Boundary terms in a cluster bound for the Hubbard model on the diamond lattice at n = 1

Spin-½ electrons move on an infinite three-dimensional lattice with sites A and B in each cell. Each cell's bonds, with the far end's cell offset in brackets, are A–B, B–A(1,0,0), B–A(0,1,0), B–A(0,0,1). Each site has four bonds.

  H = −Σ_bonds t T_ij + Σ_sites (U/2) q_i²,

with T_ij = Σ_σ (c†_iσ c_jσ + h.c.) and q_i = n_i − 1. Here t = 1 and U = 8. There is n = 1 electron per site, and e is the ground-state energy per site.

Take the cluster A001 B001 B010 A011, with sites numbered 1 to 4 in that order. Sites are named by position, so B100 is site B of cell (1,0,0). Which equalities between the means of equivalent operators raise its lower bound on e most, starting from equal weights?

Bounds are rounded outwards (lower ones down, upper ones up). Gaps and percentages come from the printed numbers.

Averaging a ground state over the lattice's symmetries keeps its energy and gives equivalent terms equal means. All sites are equivalent. So if a cluster operator h has the same total coefficient, for each type of term, as one cell of H, then 2e = ⟨h⟩, which is at least the lowest level λ of h over all sectors of particle number and Sᶻ. Particle–hole symmetry makes a chemical potential unnecessary. A cluster's means refer to the lowest state of h, or to a mixture if there are several. The cluster has the bonds 12 24 34. Equal weights give
  h = −(4/3)(T_12 + T_24 + T_34) + 2(q_1² + q_2² + q_3² + q_4²),
and e ≥ −1.5650. The largest sector has 36 states. Some of the means that should agree are (uncertified)
  q_1² 0.201, q_2² 0.254;
  T_12 1.476, T_24 0.761.

Upper bounds come from trial states. Uncorrelated sites, filled at random so as to minimize just the on-site terms, have energy 0. A Hartree–Fock state (local spins up to 0.44, hardly any net spin) gives e ≤ −0.4782. Separate rods holding 3/4 of the bonds, in matrix-product states of bond dimension 50, give e ≤ −0.4076. A gap is the distance from a lower bound to −0.4782, relative to the energy 0.4782 gained over the uncorrelated sites.

If operators F and G are equivalent in the lattice, a multiple of F − G may be added to h, and the best one forces ⟨F⟩ = ⟨G⟩. Below, operators are averaged over the permutations generated by (1 3)(2 4). We write S_i for the spin at i, X_ij = Σ_σ (c†_iσ c_jσ + h.c.)(n_i,−σ − ½) and Y_ij = Σ_σ (c†_iσ c_jσ + h.c.)(n_i,−σ − n_j,−σ)². For the five types of operator whose means disagree most, among simple ones on up to three orbitals, imposing just the most violated relation gives
  Y_12 − Y_24, with mean 0.823: e ≥ −1.4896;
  T_12 − T_24, with mean 0.715: e ≥ −1.4974;
  S_2·S_4 − S_1·S_2, with mean 0.367: e ≥ −1.4764;
  q_2² T_34 − q_1² T_24, with mean 0.208: e ≥ −1.4624;
  q_2 q_4 − q_1 q_2, with mean 0.109: e ≥ −1.5241.
Each step below makes such trials and keeps the best, reoptimizing all coefficients. An arrow is a translation, and ~ another symmetry.
step | F | G | their sites | ⟨F⟩, ⟨G⟩ before | both after | lower bound | its rise as a share of the starting gap
1 | q_2² T_34 | q_1² T_24 | B001 B010 A011 ~ A001 B001 A011 | 0.348, 0.140 | 0.226 | −1.4624 | 9.4%
2 | X_23 | X_14 | B001 B010 ~ A001 A011 | 0.094, −0.075 | 0.012 | −1.3864 | 7.0%
3 | q_1² S_2·S_4 | q_2² S_3·S_4 | A001 B001 A011 ~ B001 B010 A011 | −0.041, −0.078 | −0.065 | −1.3604 | 2.4%
4 | Y_12 | Y_24 | A001 B001 ~ B001 A011 | 0.956, 0.947 | 0.953 | −1.3603 | 0.01%

At step 3 the largest mismatch, 0.133 between Y_12 and Y_24, would have gained 0.0035, against 0.0260 for the one kept. Steps 1, 2, 3 and 4 bring in operators that h did not contain. Rounded to three decimals, the final certificate adds to h
  1.317(q_2² T_34 − q_1² T_24) + 1.106(X_23 − X_14) + 2.877(q_1² S_2·S_4 − q_2² S_3·S_4) + 0.008(Y_12 − Y_24).
With 0, 1, 2, … electrons the lowest levels are about 8.00, 3.19, −1.67, −2.29, −2.721, −2.29, −1.67, 3.19, 8.00. The proved minimum gives e ≥ −2.7206/2 = −1.3603.

Optimizing the weights of H's terms imposes 2 relations and gives −1.3603. Whole families, with P_ij = c†_i↑ c†_i↓ c_j↓ c_j↑ + h.c., add next to nothing to that. The trials were of q_i q_j, S_i·S_j, P_ij, X_ij, Y_ij, q_i² q_j², q_k² T_ij and q_k² S_i·S_j, alone and in combination.

The gap 0.8821 of the best bound splits among the terms of H by the difference of their uncertified means:
term | coefficient per site | mean in the bound | in the best trial state | part of the gap
q_i² | 4 | 0.239 | 0.110 | −0.516
T_ij | −2 | 1.158 | 0.459 | 1.398

Result: −1.3603 ≤ e ≤ −0.4782, a gap of 184%. The lower bound comes from step 4, as worked above.